⁹⁶Ag in the p1/2–g9/2 shell model with a Gaussian force, spin 2

⁹⁶Ag is modelled as nine protons and eleven neutrons outside an inert ⁷⁶Sr core, in the finite basis of the orbits 1p1/2 and 0g9/2 at ε = 0 and 0.9 MeV. They interact only through the force v exp(−r₁₂²/b²), for oscillator orbitals of length b, with v = −30, −30, 0 and 0 MeV in triplet-even, singlet-even, triplet-odd and singlet-odd states. Bound E, the lowest of the 16 levels with spin I = 2 and either parity.

After allowing for any numerical error, bounds are rounded outwards (lower ones down, upper ones up). Gaps come from the printed numbers.

Diagonal elements of the interaction V, in MeV:
p1/2–p1/2, J = 0, 1: −0.92, −1.40
p1/2–g9/2, J = 4, 5: −1.11, −0.77 (T = 0) and −0.05, −0.56 (T = 1)
g9/2–g9/2, J = 0…9: −1.67, −1.04, −0.81, −0.75, −0.41, −0.59, −0.25, −0.67, −0.19, −1.69
Between J = 0 pairs in p1/2, g9/2, V ≈ [−0.92, −0.49; −0.49, −1.67].

Average over all determinants of protons (p1/2)² (g9/2)⁷, neutrons (p1/2)² (g9/2)⁹. Pair counts times means of the unrounded V, isospin 0 then 1, are 3·(−1.4018) + 3·(−0.9219) for p1/2–p1/2, 16·(−0.9235) + 48·(−0.3328) for p1/2–g9/2 and 34.65·(−1.0360) + 85.35·(−0.3516) for g9/2–g9/2. With Σε = 14.4, this centroid, taken without regard to spin, is −89.23.

H is the sum over 190 pairs of V + (ε₁ + ε₂)/19, whose lowest eigenvalues, with their (J, T), are at least −1.833 (0⁺, 1), −1.596 (9⁺, 0), −1.530 (1⁺, 0), −1.065 (4⁻, 0), −0.819 (1⁺, 0), −0.722 (5⁻, 0), −0.719 (2⁺, 1), −0.663 (0⁺, 1), −0.652 (3⁺, 0) and −0.575 (7⁺, 0). So E ≥ 190·(−1.833) ≥ −348.27. By Yang's bound one pair state holds at most 20·6/(2·24) = 5/2 pairs, so filling the multiplets gives E ≥ (15/2)·(−1.833) + (95/2)·(−1.596) + (15/2)·(−1.530) + (45/2)·(−1.065) + (15/2)·(−0.819) + (55/2)·(−0.722) + (75/2)·(−0.719) + (15/2)·(−0.663) + (35/2)·(−0.652) + (15/2)·(−0.575) ≥ −198.65.

Minimizing ⟨H⟩ over two-body density matrices that obey necessary conditions gives a lower bound. Coupled to good angular momentum, the matrix has 18 entries, with ⟨I²⟩ = 6 (which fixes the spin only on average) and ⟨T²⟩ ≥ 2. D, Q and G require ⟨O†O⟩ ≥ 0 for O = aa, a†a† and a†a, and T1 and T2 require ⟨O†O + OO†⟩ ≥ 0 for a†a†a† and a†a†a, in blocks labelled by the rank, parity and isospin of O. Where a row's optimum clearly violates a block not yet imposed, one is named. The last row gives up isospin averaging, to fix exactly Z = 9 valence protons.
conditions | blocks, largest size | E ≥ | gap | violated eigenvalue | time
D | 14, 2 | −304.80 | 10898% | G(1⁺, 0): −42 | 10 ms
DQ | 28, 2 | −96.23 | 257% | G(1⁺, 0): −0.16 | 20 ms
DG | 38, 2 | −95.25 | 207% | Q(7⁺, 0): −0.12 | 40 ms
DQG | 52, 2 | −93.42 | 114% | T2(11/2⁺, 1/2): −0.055 | 40 ms
+T1 | 93, 5 | −93.42 | 114% | T2(11/2⁺, 1/2): −0.055 | 80 ms
+T2 | 140, 16 | −92.97 | 91% | – | 0.2 s
+sharp Z | 156, 32 | −91.99 | 41% | – | 0.7 s
From above, diagonalization in the better parity sector (105 states, 0.2 s) gives −91.19. So −91.99 ≤ E ≤ −91.19 MeV, with the lower bound from the +sharp Z row, whose own certificate isn't printed. Gaps to that upper bound are shares of 1.96 MeV, the trial state's gain below the centroid.

In the trial state, the DQG certificate's squares make up its gap of 2.23 MeV (G 62%, Q 38%). Of its 24 G blocks, these matter most. Listed, from unrounded values, are the lowest eigenvalue at the DQ optimum, the MeV lost if the block is dropped, its squares' value in the trial state, and the main transitions in its leading square.
block | eigenvalue | loss | value | transitions
(9⁺, 0) | −0.16 | 0.29 | 0.85 | 100% g9/2→g9/2
(5⁻, 0) | −0.16 | 0.093 | 0.07 | 91% g9/2→p1/2, 9% p1/2→g9/2
(5⁺, 0) | −0.15 | 0.028 | 0.33 | 100% g9/2→g9/2
(1⁺, 0) | −0.16 | 0.024 | 0.02 | 58% p1/2→p1/2, 42% g9/2→g9/2
(7⁺, 0) | −0.16 | 0.0083 | 0.10 | 100% g9/2→g9/2

The orbits' occupations (uncertified), and the number of pairs in the fullest J = 0 isotriplet:
optimum | p1/2 | g9/2 | pairs
DQ | 3.67 | 16.33 | 5.87
DQG | 3.92 | 16.08 | 3.81
+T1 | 3.92 | 16.08 | 3.81
+T2 | 3.94 | 16.06 | 3.57
diagonalization | 3.98 | 16.02 | 2.99

With ⟨H⟩ ≤ −91.19 added, the last rung proves that the lowest state has, on average, 3.28 to 4.00 nucleons in p1/2 and 15.99 to 16.72 in g9/2.